Building Bazley's bound for ¹A₁, ³B₂ and ³A₁ in He₂H₂⁴⁺ (R × 3R/2 rectangle, R = 1.5 bohr)

Two electrons move in the continuum around fixed nuclei: He(1), He(2), H(1) and H(2) go round a rectangle, whose side He(1)–He(2) is R and whose side He(2)–H(1) is 3R/2, where R = 1.5. In atomic units Ĥ = h₁ + h₂ + 1/r₁₂, with h = −∇²/2 − 2/r_He(1) − 2/r_He(2) − 1/r_H(1) − 1/r_H(2). Energies omit the nuclear repulsion, 1/1.5 + 4/1.5 + 2·2/2.25 + 2·2/2.704 ≈ 6.590. The point group is C2v, with He(1) at (0, −0.75, −0.75), He(2) at (0, 0.75, −0.75), H(1) at (0, 0.75, 1.50) and H(2) at (0, −0.75, 1.50). In each of the sectors ¹A₁ (totally symmetric), ³B₂ (transforming like y) and ³A₁, the levels are E₀ ≤ E₁ ≤ …, with each multiplet counted once. Which configurations carry the lower bound on E₀?

Bounds are rounded outwards (lower ones down, upper ones up). Gaps and percentages come from the printed numbers.

The states of h below −0.86 are counted by the eigenvalues above 1 of its Birman–Schwinger kernel. Expanding that in 2024 Sturmians, with a bound on the rest, shows that eigenvalue number 29 is at most 0.97, so there are only 28: 12×a₁ + 7×b₂ + 6×b₁ + 3×a₂. Gaussian orbitals |i⟩ approximate those, and 2×b₁ + 3×b₂ + 3×a₁ + a₂ more, marked °, allow for correlation. Bounds on their residuals prove h ≥ Σ eᵢ|i⟩⟨i| − 0.86(1 − P), where P projects on all 37. These are the main ones used below, with their radius about the centre of charge, their mean inverse distance from each kind of centre (which shows where they sit) and their e:

orbital | √⟨r²⟩ | ⟨1/r_He(1)⟩ | ⟨1/r_H(1)⟩ | e
1a₁ | 1.19 | 1.37 | 0.43 | −4.485
1b₂ | 1.36 | 1.43 | 0.41 | −3.621
2a₁ | 1.66 | 0.54 | 0.95 | −2.959
2b₂ | 2.0 | 0.49 | 0.82 | −2.147
3a₁ | 2.1 | 0.62 | 0.53 | −2.090
4a₁ | 2.3 | 0.57 | 0.43 | −1.880
5a₁ | 2.3 | 0.61 | 0.41 | −1.718
3b₂ | 2.9 | 0.51 | 0.32 | −1.551
6a₁ | 3.0 | 0.38 | 0.43 | −1.481
8a₁ | 4.0 | 0.35 | 0.32 | −1.157
10a₁ | 4.2 | 0.32 | 0.29 | −1.054
13a₁° | 2.9 | 0.75 | 0.47 | −0.593
14a₁° | 2.8 | 0.86 | 0.41 | −0.520
15a₁° | 2.9 | 1.11 | 0.43 | −0.368
10b₂° | 3.0 | 0.99 | 0.39 | −0.217

Without repulsion a configuration has its bare energy, the sum of its e. A state with an electron outside P is only known to lie above −4.485 − 0.86 = −5.345, a ceiling on every bound from these orbitals. Bazley's projection restores part of the repulsion: by Cauchy–Schwarz, 1/r₁₂ is at least the operator that is (Q r₁₂ Q)⁻¹ on a set Q of configurations and 0 elsewhere, so that replacement lowers every level. A bound is set either by an eigenvalue of the matrix inside Q or by something left outside. Q starts from the lowest configuration. Each later step adds the lowest one outside if that holds the bound down, and otherwise the one that gains most at that step. The first few give a certificate: with their bare energies D on a diagonal and a rounded matrix M ≥ Q r₁₂ Q, completing squares in D + M⁻¹ − x leaves as many negative ones as there are eigenvalues below x. That is done with the exact M⁻¹ and shown rounded, without terms under 0.0005, and rounding M and x can leave it a little below the table's row for the same configurations. The conclusions use each table's last row, and not these short certificates.

¹A₁ has 15·16/2 (a₁⊗a₁) + 10·11/2 (b₂⊗b₂) + 8·9/2 (b₁⊗b₁) + 4·5/2 (a₂⊗a₂) = 221 configurations. From above, 256 correlated Gaussians give −8.0242, which leaves 0.9458 to recover from bare (1a₁)².

added to Q | its bare energy | bound set by | E₀ ≥ | recovered
(1a₁)² | −4.485 − 4.485 = −8.970 | Q's matrix | −8.173 | 84.3%
(1b₂)² | −3.621 − 3.621 = −7.242 | Q's matrix | −8.141 | 87.7%
1a₁ 4a₁ | −4.485 − 1.880 = −6.365 | Q's matrix | −8.129 | 88.9%
1a₁ 2a₁ | −4.485 − 2.959 = −7.444 | Q's matrix | −8.123 | 89.6%
1a₁ 15a₁° | −4.485 − 0.368 = −4.853 | Q's matrix | −8.118 | 90.1%
1a₁ 10a₁ | −4.485 − 1.054 = −5.539 | Q's matrix | −8.114 | 90.5%
1a₁ 3a₁ | −4.485 − 2.090 = −6.575 | Q's matrix | −8.112 | 90.7%
all 221 |  | Q's matrix | −8.065 | 95.7%

For the first three, with x = −8.13:

rows of M | rows of M⁻¹, to four decimals | diagonal of D + M⁻¹ − x
1.254  −0.354  −0.253 | 0.8680  0.1962  0.0750 | 0.0280
−0.354  1.478  0.230 | 0.1962  0.7315  −0.0510 | 1.6195
−0.253  0.230  2.325 | 0.0750  −0.0510  0.4433 | 2.2083

The quadratic form is about 2.208(v₃ + 0.034v₁ − 0.023v₂)² + 1.618(v₂ + 0.122v₁)² + 0.0012v₁². Outside Q nothing is below 1a₁ 2a₁ at −7.444, so E₀ ≥ −8.13, against the table's −8.129.

³B₂ has 15·10 (a₁⊗b₂) + 8·4 (b₁⊗a₂) = 182 configurations. From above, 256 correlated Gaussians give −7.4698, which leaves 0.6362 to recover from bare 1a₁ 1b₂.

added to Q | its bare energy | bound set by | E₀ ≥ | recovered
1a₁ 1b₂ | −4.485 − 3.621 = −8.106 | Q's matrix | −7.530 | 90.5%
1b₂ 4a₁ | −3.621 − 1.880 = −5.501 | Q's matrix | −7.518 | 92.4%
1a₁ 3b₂ | −4.485 − 1.551 = −6.036 | Q's matrix | −7.516 | 92.7%
1b₂ 14a₁° | −3.621 − 0.520 = −4.141 | Q's matrix | −7.513 | 93.2%
1b₂ 10a₁ | −3.621 − 1.054 = −4.675 | Q's matrix | −7.510 | 93.7%
1a₁ 10b₂° | −4.485 − 0.217 = −4.702 | Q's matrix | −7.507 | 94.2%
1b₂ 13a₁° | −3.621 − 0.593 = −4.214 | Q's matrix | −7.505 | 94.5%
all 182 |  | Q's matrix | −7.482 | 98.1%

For the first three, with x = −7.517:

rows of M | rows of M⁻¹, to four decimals | diagonal of D + M⁻¹ − x
1.735  −0.317  0.199 | 0.5931  0.0701  −0.0341 | 0.0041
−0.317  2.509  −0.354 | 0.0701  0.4143  0.0485 | 2.4303
0.199  −0.354  2.737 | −0.0341  0.0485  0.3741 | 1.8551

The quadratic form is about 2.430(v₂ + 0.029v₁ + 0.020v₃)² + 1.854(v₃ − 0.019v₁)² + 0.0014v₁². Outside Q nothing is below 1a₁ 2b₂ at −6.632, so E₀ ≥ −7.517, against the table's −7.516.

³A₁ has 15·14/2 (a₁⊗a₁) + 10·9/2 (b₂⊗b₂) + 8·7/2 (b₁⊗b₁) + 4·3/2 (a₂⊗a₂) = 184 configurations. From above, 256 correlated Gaussians give −6.9633, which leaves 0.4807 to recover from bare 1a₁ 2a₁.

added to Q | its bare energy | bound set by | E₀ ≥ | recovered
1a₁ 2a₁ | −4.485 − 2.959 = −7.444 | Q's matrix | −7.005 | 91.3%
2a₁ 3a₁ | −2.959 − 2.090 = −5.049 | Q's matrix | −6.997 | 93.0%
1a₁ 3a₁ | −4.485 − 2.090 = −6.575 | Q's matrix | −6.991 | 94.2%
1a₁ 6a₁ | −4.485 − 1.481 = −5.966 | Q's matrix | −6.988 | 94.9%
1b₂ 2b₂ | −3.621 − 2.147 = −5.768 | Q's matrix | −6.985 | 95.5%
1a₁ 5a₁ | −4.485 − 1.718 = −6.203 | Q's matrix | −6.983 | 95.9%
2a₁ 8a₁ | −2.959 − 1.157 = −4.116 | Q's matrix | −6.982 | 96.1%
all 184 |  | Q's matrix | −6.973 | 98.0%

For the first three, with x = −6.995:

rows of M | rows of M⁻¹, to four decimals | diagonal of D + M⁻¹ − x
2.29  −0.37  −0.35 | 0.4573  0.0587  0.0729 | 0.0083
−0.37  2.86  0.02 | 0.0587  0.3572  0.0061 | 2.3032
−0.35  0.02  2.18 | 0.0729  0.0061  0.4704 | 0.8904

The quadratic form is about 2.303(v₂ + 0.025v₁ + 0.003v₃)² + 0.890(v₃ + 0.082v₁)² + 0.0009v₁². Outside Q nothing is below 1a₁ 4a₁ at −6.365, so E₀ ≥ −6.995, against the table's −6.991.

Taking out of the full Q every configuration with an orbital of one symmetry lowers the bounds by:

orbitals | ¹A₁ | ³B₂ | ³A₁
a₁ | 0.905 (to bare (1a₁)²) | 0.624 (to bare 1a₁ 1b₂) | 0.471 (to bare 1a₁ 2a₁)
b₂ | 0.041 | 0.624 (to bare 1a₁ 1b₂) | 0.004
b₁ | 0.009 | 0.002 | 0.001
a₂ | 0.001 | 0.002 | under 0.001

The full bounds took 34 s. In the vector that attains each (uncertified), the slack comes from the projected repulsion and from replacing h by e. Those two parts reach from the unrounded bound up to that vector's own true energy, and so need not add up to the gap to the Gaussians' upper bound. That gap is also given relative to the ionization energy (the ion's ground energy, from a separate trial function, less this level's upper bound: −4.483 + 8.024 = 3.541 for ¹A₁, −4.483 + 7.469 = 2.986 for ³B₂, −4.483 + 6.963 = 2.480 for ³A₁).

sector | leading weights | true − projected repulsion | ⟨h₁ + h₂⟩ − bare | gap
¹A₁ | (1a₁)² 0.965, (1b₂)² 0.022, 1a₁ 2a₁ 0.0043 | 0.8804 − 0.8369 = 0.0435 | 0.0042 | 0.0408 (1.2%)
³B₂ | 1a₁ 1b₂ 0.994, 1b₂ 4a₁ 0.0016, 1a₁ 3b₂ 0.00082 | 0.6189 − 0.6107 = 0.0082 | 0.0044 | 0.0122 (0.41%)
³A₁ | 1a₁ 2a₁ 0.987, 1a₁ 3a₁ 0.0080, 1a₁ 6a₁ 0.0012 | 0.4616 − 0.4561 = 0.0055 | 0.0044 | 0.0097 (0.39%)